A moment bootstrap for the spinless t–V model on the square bilayer at n = 1/2

Spinless fermions move on an infinite two-dimensional lattice with sites A and B in each cell. Each cell's bonds, with the far end's cell offset in brackets, are of two types:
  α: A–A(1,0), B–B(1,0), A–A(0,1), B–B(0,1), with t = 1, V = −1
  β (between the layers): A–B, with t = 0.5, V = −0.5
Each site has five bonds.

  H = Σ_bonds [−t T_ij + V q_i q_j],

with T_ij = c†_i c_j + h.c. and q_i = n_i − ½. There are n = 1/2 fermions per site, or 1 per cell, and e is the ground-state energy per site. Which families of operators raise the lower bound on e most?

Bounds on e are rounded outwards (lower ones down, upper ones up), and a tiny safety margin can shift even round values. Gaps and percentages come from the rounded bounds.

For any operators O_a, the matrix ⟨O_a† O_b⟩ is positive semidefinite. The expectation values (moments) of a ground state averaged over the symmetries of H, particle–hole included, obey this. So the least energy of all symmetric moments that do, and that have the given density, is a lower bound, which a sum of squares certifies. Sites are named by position, so B10 is site B of cell (1,0). The equation of motion
  [c(A11), H] = −[c(A01) + c(A10) + c(A12) + c(A21)] − 0.5 c(B11) − [q(A01) + q(A10) + q(A12) + q(A21)] c(A11) − 0.5 q(B11) c(A11)
suggests which O to try.

Positive density matrices on single bonds, kept throughout, give e ≥ −1.6876. At that optimum the amplitudes g = ⟨c†_i c_j⟩ around a site have Σg² = 5 × 0.500² ≈ 1.250, above Pauli's limit ⟨n⟩(1 − ⟨n⟩) = 0.500 × 0.500 ≈ 0.250. Operators are taken from windows: those of radius 0 to 3, counted in bonds, around the sites A00 A01 A10 hold 3, 13, 31 and 57 sites. Taking as O every c_i and c†_i in the largest window gives −0.9986. With windows of radius 0, 1, 2 and 3 this bound is −1.3947, −1.0279, −1.0078 and −0.9986.

Upper bounds come from trial states. Uncorrelated sites, filled at random, have energy 0. A Hartree–Fock state with about equal densities on all sites gives e ≤ −0.7618. Separate strips holding 13/15 of the bonds, in matrix-product states of bond dimension 50, give e ≤ −0.6933. A gap is the distance from a lower bound to −0.7618, relative to the energy 0.7618 gained over the uncorrelated sites.

Each round now tries every remaining family and keeps the best. One-site operators fill the window of radius 3, and the others that of radius 2, which has 52 bonds. Here a pair i, j is a bond; a triple i, j, k is any three connected sites; l is two bonds from i. Adjoints are included. The 7-site ρ is the density matrix of the sites A00 B00 A01 B01 A10 B10 A11. Trials above a size limit were skipped. Each entry is the rise of the rounded lower bound, in percent of the distance 0.2368 from −0.9986 to the upper bound, and 0 stands for anything under 0.05.
family | new moments at first | round 1 | round 2 | round 3
{n_i, c†_i c_j} | 169 | 3.7 | 7.5 | kept
c_i c_j | 67 | 0 | 0 | 0
q_i c_j | 161 | 47.3 | kept | kept
q_i q_j | 66 | 0 | 0 | 0
c_i c_j c_k | 288 | 0 | 0 | 0
c†_i c_l | 454 | 0 | 0 | not tried
c_i c_l | 232 | 0 | 0 | 0
7-site ρ | 249 | 17.0 | 5.5 | 0.3
Once q_i c_j is in, the gain from {n_i, c†_i c_j} grows from 3.7% to 7.5%. Most of what 7-site ρ offered in round 1 is also supplied by q_i c_j. Most of what 7-site ρ offered in round 2 is also supplied by {n_i, c†_i c_j}.

In the ladder each row adds to those above it. The last columns are some uncertified means at one optimum. Sums and limits use their unrounded values.
added | moments | largest matrix | seconds for this solve alone | lower bound | gap | T_ij on α | q_i q_j on α | T_ij on β | q_i q_j on β | Σg² | Pauli's limit
bonds only | 4 | 2 | <0.1 | −1.6876 | 122% | 1.000 | −0.250 | 1.000 | −0.250 | 1.250 | 0.250
c_i | 22 | 57 | <0.1 | −0.9986 | 31% | 0.408 | 0.046 | 0.221 | 0.140 | 0.179 | 0.250
q_i c_j | 183 | 161 | 0.5 | −0.8866 | 16% | 0.369 | 0.039 | 0.206 | 0.073 | 0.147 | 0.250
{n_i, c†_i c_j} | 346 | 162 | 1 | −0.8688 | 14% | 0.373 | 0.029 | 0.216 | 0.048 | 0.151 | 0.250
7-site ρ | 567 | 162 | 2 | −0.8682 | 14% | 0.372 | 0.029 | 0.220 | 0.047 | 0.151 | 0.250

From the bound −0.8682 after round 3, leaving out c_i costs 0.1641; q_i c_j costs 0.0901; {n_i, c†_i c_j} costs 0.0054; 7-site ρ costs 0.0006.

The gap 0.1064 of the best bound splits among the terms of H by the difference of their uncertified means:
term | coefficient per site | mean in the bound | in the best trial state | part of the gap
T_ij on α bonds | −2 | 0.372 | 0.391 | −0.038
q_i q_j on α bonds | −2 | 0.029 | −0.038 | 0.134
T_ij on β bonds | −0.25 | 0.220 | 0.242 | −0.006
q_i q_j on β bonds | −0.25 | 0.047 | −0.015 | 0.016

Result: −0.8682 ≤ e ≤ −0.7618, a gap of 14%.